Beyond T2 with three-electron density matrices: SiN⁻, (10e, 8o)

The bond length is set to 1.59 Å. H is the Coulomb Hamiltonian of 10 electrons in the 8 natural orbitals of a ¹A₁ CASSCF/cc-pVDZ solution, with 6 inner orbitals (4 a₁, 1 b₁, 1 b₂) kept full. This finite model is defined by its integrals in double precision, and its lower bounds say nothing about the continuum.

Orbitals (C2v labels; main atomic weights):
1 (a₁): σ; N 2s 52%, Si 3s 43%
2 (a₁): mixed σ; Si 3s 40%, N 2s 27%, N 2p 17%
3 (a₁): σ; N 2p 61%, Si 3p 30%
4 (b₁), 5 (b₂): π; N 2p 58%, Si 3p 41%
6 (b₁), 7 (b₂): π*; Si 3p 56%, N 2p 42%
8 (a₁): σ*; Si 3p 46%, N 2p 18%, Si 3s 15%

The determinant Φ with occupations |22222000⟩ lies at −343.2999 hartree. E is H's lowest singlet eigenvalue, in millihartree (mEh) from there, and −E will be called the correlation energy. How much of the gap that the two-electron conditions leave do the four three-electron conditions close, and which of them matter?

Energy bounds are rounded outwards (lower ones down, upper ones up). The gaps and percentages that follow come from the printed numbers, except the last sentence's shares, which are rounded to add up to 100%.

⟨H⟩ is linear in the one- and two-electron density matrices (the moments), so its minimum under conditions that every state obeys is a lower bound, here certified in interval arithmetic. The minimizing moments are called the optimum. With annihilators a, occupations n = a†a and their total N, ⟨B†B⟩ ≥ 0 for any linear combination B of monomials aa (D), a†a† (Q) or a†a (G). For aaa (T1) or a†aa (T2), the three-electron terms cancel in ⟨B†B + BB†⟩ ≥ 0. The moments are spin-invariant, and obey the sum rules ⟨X(N − 10)⟩ = ⟨XS_z⟩ = 0 for X = 1 or a†a.

Full CI (328 ¹A₁ functions) gives a state Ψ with the leading weights |22222000⟩ 0.898, |22211110⟩ 0.025, |22202200⟩ 0.021, |22220020⟩ 0.021, |22112101⟩ 0.0087, |22121011⟩ 0.0087. Ψ proves E ≤ −134.4173 and is numerically exact, so a lower bound's gap to that is its own slack. With two-electron moments alone:
conditions | E ≥ | gap | gap over −E | seconds
DQG | −144.62 | 10.2027 | 7.6% | 0.3
DQG+T1 | −141.89 | 7.4727 | 5.6% | 0.7
DQG+T1+T2 | −135.629 | 1.2117 | 0.90% | 3.8

T1 and T2 each ask only that a sum of two squares be positive. With three-electron moments as further unknowns, each square can be held positive alone: ⟨B†B⟩ ≥ 0 for B of type aaa (D3) and a†a†a† (Q3), which add up to T1, and a†aa (E3) and a†a†a (F3), which add up to T2. The sum rules, now also with X = a†a†aa, tie the 120 electron triples to the 45 pairs. The unknowns grow from 352 to 4,488, and the new conditions are matrices of these sizes, by spatial symmetry.
operators | a₁ | a₂ | b₁ | b₂
D3, Q3, spin 1/2 | 52 | 32 | 42 | 42
D3, Q3, spin 3/2 | 12 | 16 | 14 | 14
E3, F3, spin 1/2 | 160 | 96 | 128 | 128
E3, F3, spin 3/2 | 64 | 48 | 56 | 56

Each line below adds some of them to DQG+T1+T2. An eigenvalue is the least value of a condition's mean square over B with coefficients of norm 1, and the last column has those below −10⁻⁵ of the conditions left out, at the optimum found. That optimum is uncertified. Its three-electron moments do not enter ⟨H⟩ and need not be unique, so one violated inequality can sometimes be mended at no cost, even where the whole condition cannot.
added | E ≥ | gap over −E | share of the DQG+T1+T2 gap closed | seconds | eigenvalues
D3 and Q3 | −135.627 | 0.90% | 0.2% | 108 | E3 −0.0065, F3 −0.0070
E3 | −134.877 | 0.34% | 62% | 154 | Q3 −0.0014, F3 −0.0021
F3 | −134.5510 | 0.099% | 89% | 154 | D3 −0.00019, Q3 −0.00001, E3 −0.00086
E3 and F3 | −134.4972 | 0.059% | 93% | 148 | Q3 −0.00001
all four | −134.4955 | 0.058% | 94% | 145 | –

With D3 and Q3, the optimum violates F3, for example on orbitals 2 [mixed σ] and 6, 7 [π*]. Take B₁ = a†₆↑a†₇↑a₂↓, B₂ = a†₂↑a†₇↑a₆↓ and B₃ = a†₂↑a†₆↑a₇↓.
rounded mean of | Ψ | optimum
B₁†B₁ = n₂↓(1−n₆↑)(1−n₇↑) = n₂↓ − n₂↓n₆↑ − n₂↓n₇↑ + n₂↓n₆↑n₇↑ | 0.9146 | 0.9111
B₂†B₂ = (1−n₂↑)n₆↓(1−n₇↑) | 0.0019 | 0.0015
B₃†B₃ = (1−n₂↑)(1−n₆↑)n₇↓ | 0.0019 | 0.0015
B₁†B₂ = −(1−n₇↑)a†₂↑a†₂↓a₆↓a₆↑ | 0.0407 | 0.0411
B₁†B₃ = (1−n₆↑)a†₂↑a†₂↓a₇↓a₇↑ | −0.0407 | −0.0411
B₂†B₃ = −(1−n₂↑)a†₆↑a†₆↓a₇↓a₇↑ | −0.0019 | −0.0004
For B = B₁ − 8B₂ + 8B₃, the last column gives ⟨B†B⟩ = 0.9111 + 64×0.0015 + 64×0.0015 − 16×0.0411 − 16×0.0411 + 128×0.0004 = −0.1609, against 0.0986 in Ψ. T2 lets this pass, because the optimum's ⟨BB†⟩ is about 4.8, which makes up for it. Imposing this 3×3 block alone gains next to nothing.

With E3, the optimum violates F3, for example on orbitals 1 [σ], 2 [mixed σ] and 3 [σ]. Take B₁ = a†₂↑a†₃↑a₁↓ and B₂ = a†₁↑a†₂↑a₃↓.
rounded mean of | Ψ | optimum
B₁†B₁ = n₁↓(1−n₂↑)(1−n₃↑) = n₁↓ − n₁↓n₂↑ − n₁↓n₃↑ + n₁↓n₂↑n₃↑ | 0.0000 | 0.0000
B₂†B₂ = (1−n₁↑)(1−n₂↑)n₃↓ | 0.0000 | −0.0001
B₁†B₂ = (1−n₂↑)a†₁↑a†₁↓a₃↓a₃↑ | 0.0000 | 0.0007
The last column's −0.0001 for B₂ is already impossible, and the cross term makes it worse. For B = B₁ − B₂, ⟨B†B⟩ = 0.0000 − 0.0001 − 2×0.0007 = −0.0015, against 0.0000 in Ψ. T2 lets this pass, because the optimum's ⟨BB†⟩ is about 0.016, which makes up for it. Imposing this 2×2 block alone gives E ≥ −134.875, closing 0.4% of the gap of that rung.

With F3, the optimum violates E3, for example on orbitals 1 [σ], 2 [mixed σ], 4 [π], 6 [π*] and 8 [σ*]. Take B₁ = a†₆↓a₄↑a₁↑, B₂ = a†₆↓a₄↑a₂↑, B₃ = a†₄↓a₈↑a₄↑ and B₄ = a†₆↓a₈↑a₆↑.
rounded mean of | Ψ | optimum
B₁†B₁ = n₁↑n₄↑(1−n₆↓) = n₁↑n₄↑ − n₁↑n₄↑n₆↓ | 0.936888 | 0.936626
B₂†B₂ = n₂↑n₄↑(1−n₆↓) | 0.935857 | 0.935591
B₃†B₃ = n₄↑(1−n₄↓)n₈↑ | 0.003399 | 0.003393
B₄†B₄ = n₆↑(1−n₆↓)n₈↑ | 0.001848 | 0.001743
B₁†B₂ = n₄↑(1−n₆↓)a†₁↑a₂↑ | 0.000154 | 0.000158
B₁†B₃ = −n₄↑a†₁↑a†₄↓a₈↑a₆↓ | 0.002252 | 0.002290
B₁†B₄ = (1−n₆↓)a†₁↑a†₄↑a₈↑a₆↑ | 0.010659 | 0.010666
B₂†B₃ = −n₄↑a†₂↑a†₄↓a₈↑a₆↓ | −0.003375 | −0.003397
B₂†B₄ = (1−n₆↓)a†₂↑a†₄↑a₈↑a₆↑ | −0.003492 | −0.003482
B₃†B₄ = n₈↑a†₄↑a†₆↓a₆↑a₄↓ | −0.002317 | −0.002300
For B = 2B₁ − B₂ − 93B₃ − 134B₄, the last column gives ⟨B†B⟩ = 4×0.936626 + 0.935591 + 8649×0.003393 + 17956×0.001743 − 4×0.000158 − 372×0.002290 − 536×0.010666 − 186×0.003397 − 268×0.003482 − 24924×0.002300 = −0.134246, against 1.399950 in Ψ. T2 lets this pass, because the optimum's ⟨BB†⟩ is about 111, which makes up for it. Imposing this 4×4 block alone gains next to nothing.

The optima can be compared with Ψ. In this selection, n with no arrow counts both spins, and S is an orbital's spin.
rounded mean of | Ψ | all four | DQG+T1+T2 | DQG
n₁ | 1.996 | 1.996 | 1.996 | 1.992
n₂ | 1.991 | 1.991 | 1.991 | 1.986
n₃ | 1.970 | 1.969 | 1.969 | 1.964
n₄, n₅ | 1.914 | 1.914 | 1.911 | 1.903
n₆, n₇ | 0.091 | 0.092 | 0.094 | 0.108
n₈ | 0.033 | 0.033 | 0.034 | 0.036
a†₆↑a†₆↓a₄↓a₄↑ | −0.149 | −0.149 | −0.151 | −0.159
a†₈↑a†₈↓a₃↓a₃↑ | −0.067 | −0.067 | −0.068 | −0.084
a†₆↑a†₆↓a₂↓a₂↑ | −0.042 | −0.042 | −0.042 | −0.051
S₄·S₆ | −0.020 | −0.020 | −0.020 | −0.021
S₃·S₈ | −0.013 | −0.013 | −0.013 | −0.013

So −134.4955 ≤ E ≤ −134.4173. The three-electron conditions divide the gap by about 1.2117/0.0782 = 15, for 38 times the run time. What is left is the sum of the certificate's squares in Ψ. In the one found, before rounding, F3 holds 83%, E3 holds 15% and the others 2%.